Anticommutators of three-fermion operators for the Hubbard model on an infinite decorated chain of four sites per cell

The number of electrons is free. h is the hopping below for each spin, plus U(n↑ − ½)(n↓ − ½) on each site of one cell. H is the sum of h over all shifts of the site numbers by multiples of 4. Enclose the ground-state energy per cell, e₀, for
  (a) the hopping (−2c₁†c₃ − c₁†c₅ − 2c₂†c₄ − c₂†c₅ − c₃†c₄ − c₃†c₈ − c₄†c₆ − c₄†c₈ + h.c.), with U = 16
  (b) the hopping (−2c₁†c₃ − 2c₁†c₅ − 2c₂†c₄ − 4c₂†c₅ − 2c₃†c₄ − 2c₃†c₈ − 2c₄†c₆ − 2c₄†c₈ + h.c.), with U = 24
  (c) the hopping (−c₁†c₃ − c₁†c₅ − 3c₂†c₄ − 2c₂†c₅ − 3c₃†c₄ − 2c₃†c₈ − 2c₄†c₆ − 3c₄†c₈ + h.c.), with U = 8
  (d) the hopping (−4c₁†c₃ − 2c₁†c₅ − 2c₂†c₄ − 2c₂†c₅ − 4c₃†c₄ − 2c₃†c₈ − 2c₄†c₆ − 2c₄†c₈ + h.c.), with U = 8

Bounds are rounded outwards (lower ones down, upper ones up). Percentages come from the rounded numbers as printed.

(a) For the annihilator χ of one site and spin, let ζ = 2n − 1 for the opposite spin there. Let η be (U/8)ζχ plus each neighbour's annihilator times a share of that bond's hopping. Then η†η + ηη† is the number r², the sum of the squared coefficients. With A = rχ + η and B = rχ − η, A†A + BB† = 2r(r + K), where K is the site's shares of the bonds plus half its interaction. So K ≥ −r. Take, for one translate of each site,
  at c₅, η = 2ζc₅ − (1/2)c₁ − (1/2)c₂ − c₇ − (1/2)c₉, r² = 4 + 1/4 + 1/4 + 1 + 1/4 = 23/4
  at c₆, η = 2ζc₆ − (1/2)c₄ − c₈ − (1/2)c₉, r² = 4 + 1/4 + 1 + 1/4 = 11/2
  at c₃, η = 2ζc₃ − c₁ − (1/2)c₄ − (1/2)c₈, r² = 4 + 1 + 1/4 + 1/4 = 11/2
  at c₈, η = 2ζc₈ − (1/2)c₃ − (1/2)c₄ − c₆ − (1/2)c₇ − (1/2)c₁₀ − (1/2)c₁₂, r² = 4 + 1/4 + 1/4 + 1 + 1/4 + 1/4 + 1/4 = 25/4
Each bond's two shares add up to its hopping, so H is the sum of the K over sites and spins, and e₀ ≥ −2(√23/2 + √22/2 + √22/2 + 5/2) = −5 − 2√22 − √23 ≥ −19.1767.

For an upper bound, use a product of dimers, between which hopping has mean 0. A dimer with hopping t and repulsions U and U′ has the ground-state energy −√(4t² + (U + U′)²/16), and a lone electron has −U/4. Take the dimers 1–3 and 2–4 in every cell. Then e₀ ≤ −√(16 + 64) − √(16 + 64) = −8√5 ≤ −17.8885.

Hence −19.1767 ≤ e₀ ≤ −17.8885, a gap of 68% of the trial energy's depth below the level of separate atoms (at −16).

(b) Take, for one translate of each site,
  at c₅, η = 3ζc₅ − c₁ − 2c₂ − c₇ − c₉, r² = 9 + 1 + 4 + 1 + 1 = 16
  at c₆, η = 3ζc₆ − c₄ − c₈ − 2c₉, r² = 9 + 1 + 1 + 4 = 15
  at c₃, η = 3ζc₃ − c₁ − c₄ − c₈, r² = 9 + 1 + 1 + 1 = 12
  at c₈, η = 3ζc₈ − c₃ − c₄ − c₆ − c₇ − c₁₀ − c₁₂, r² = 9 + 1 + 1 + 1 + 1 + 1 + 1 = 15
So e₀ ≥ −2(4 + √15 + 2√3 + √15) = −8 − 4√3 − 4√15 ≥ −30.4202.

Take the dimers 2–5 and 3–8 in every cell. Then e₀ ≤ −√(64 + 144) − √(16 + 144) = −4√10 − 4√13 ≤ −27.0713.

Hence −30.4202 ≤ e₀ ≤ −27.0713, a gap of 109% of the trial energy's depth below the level of separate atoms (at −24).

(c) Take, for one translate of each site,
  at c₅, η = ζc₅ − (1/2)c₁ − c₂ − (1/2)c₇ − (1/2)c₉, r² = 1 + 1/4 + 1 + 1/4 + 1/4 = 11/4
  at c₆, η = ζc₆ − (1/2)c₄ − c₈ − c₉, r² = 1 + 1/4 + 1 + 1 = 13/4
  at c₃, η = ζc₃ − (1/2)c₁ − (1/2)c₄ − (1/2)c₈, r² = 1 + 1/4 + 1/4 + 1/4 = 7/4
  at c₈, η = ζc₈ − (3/2)c₃ − (3/2)c₄ − 2c₆ − (5/2)c₇ − (3/2)c₁₀ − (3/2)c₁₂, r² = 1 + 9/4 + 9/4 + 4 + 25/4 + 9/4 + 9/4 = 81/4
So e₀ ≥ −2(√11/2 + √13/2 + √7/2 + 9/2) = −9 − √7 − √11 − √13 ≥ −18.5680.

Take the dimers 2–5 and 3–4 in every cell. Then e₀ ≤ −√(16 + 16) − √(36 + 16) = −4√2 − 2√13 ≤ −12.8679.

Hence −18.5680 ≤ e₀ ≤ −12.8679, a gap of 117% of the trial energy's depth below the level of separate atoms (at −8).

(d) Take, for one translate of each site,
  at c₅, η = ζc₅ − c₁ − (3/2)c₂ − 2c₇ − c₉, r² = 1 + 1 + 9/4 + 4 + 1 = 37/4
  at c₆, η = ζc₆ − (1/2)c₄ − (1/2)c₈ − (1/2)c₉, r² = 1 + 1/4 + 1/4 + 1/4 = 7/4
  at c₃, η = ζc₃ − 2c₁ − 2c₄ − c₈, r² = 1 + 4 + 4 + 1 = 10
  at c₈, η = ζc₈ − c₃ − c₄ − (3/2)c₆ − 2c₇ − (3/2)c₁₀ − c₁₂, r² = 1 + 1 + 1 + 9/4 + 4 + 9/4 + 1 = 25/2
So e₀ ≥ −2(√37/2 + √7/2 + √10 + 5√2/2) = −5√2 − √7 − 2√10 − √37 ≥ −22.1242.

Take the dimers 2–5 and 3–4 in every cell. Then e₀ ≤ −√(16 + 16) − √(64 + 16) = −4√2 − 4√5 ≤ −14.6011.

Hence −22.1242 ≤ e₀ ≤ −14.6011, a gap of 114% of the trial energy's depth below the level of separate atoms (at −8).